Two atoms in a one-dimensional trap with a point barrier

Atoms A and B of masses 1 and 4 move on a continuous line, each in a harmonic trap with ħ = ω = 1, at whose centre sits a fixed point barrier C. Pairs repel by gδ(x − x′), with g(AB) = 3, g(AC) = 3 and g(BC) = 10. E is the third level of odd parity.

Bounds are rounded outwards (lower ones down, upper ones up). Gaps come from the printed numbers.

In mass-scaled coordinates this is a plane oscillator, where a pair of reduced mass μ makes a δ line of strength γ = g√μ: 3√(4/5) = 2.6833 for AB, 3√1 = 3.0000 for AC and 10√4 = 20.000 for BC. Each ordering fills a wedge of angle φ, with cos²φ = (4/5) × 1/1² = 4/5 (26.565°) for BAC, cos²φ = (4/5) × 4/4² = 1/5 (63.435°) for ABC and φ = 90° for ACB. Free levels are 2, 2, 4, 4, 4, 4, 6, 6, …, and hard cores on all three pairs give 3 + 180°/90.000° in ACB, so 4 ≤ E ≤ 5.

Weinstein weakens each line by letting it act on only n Hermite modes. With G their free resolvent, each negative eigenvalue of 1/γ + G(ε) is a level lifted above ε. One mode for each line lifts this level by less than 0.01.

Rayleigh–Ritz with polynomials in each wedge's polar coordinates gives upper bounds. Gaps are relative to the shift from 4, about 0.697.
n | trial functions | lower | upper | gap | time
1 | hard cores | 4.00 | 5.00 | 143% | 0.11 s
2 | hard cores | 4.69 | 5.00 | 44% | 0.14 s
4 | 60 | 4.69682 | 4.69752 | 0.10% | 0.20 s
8 | 126 | 4.696929 | 4.696951 | 0.0032% | 0.33 s
16 | 270 | 4.6969452 | 4.6969489 | 0.00053% | 0.86 s
32 | 432 | 4.69694800 | 4.69694887 | 0.00012% | 2.6 s
So 4.69694800 ≤ E ≤ 4.69694887. Eight modes give 4.559 without AB (whose trial ⟨V⟩ is 0.029), 4.020 without AC (whose trial ⟨V⟩ is 0.251) and 4.071 without BC (whose trial ⟨V⟩ is 0.016).

The same methods enclose the other low levels of this symmetry.
level | free | bounds (lower at n = 8) | all cores hard
lowest | 2 | [2.822853, 2.822873] | 1 + 180°/90.000° ≈ 3.000 in ACB
second | 2 | [3.506579, 3.506651] | 1 + 180°/63.435° ≈ 3.838 in ABC
fourth | 4 | [4.803354, 4.803405] | 1 + 360°/90.000° ≈ 5.000 in ACB
fifth | 4 | [5.43480, 5.43511] | 3 + 180°/63.435° ≈ 5.838 in ABC
sixth | 4 | [5.780013, 5.780030] | 1 + 360°/63.435° ≈ 6.675 in ABC

Scaling all couplings:
g(AB), g(AC), g(BC) | lower at n = 16 | upper
0.3, 0.3, 1 | 4.0974145 | 4.0974146
1.5, 1.5, 5 | 4.4541150 | 4.4541173
6, 6, 20 | 4.8487599 | 4.8487644
30, 30, 100 | 4.9693813 | 4.9693841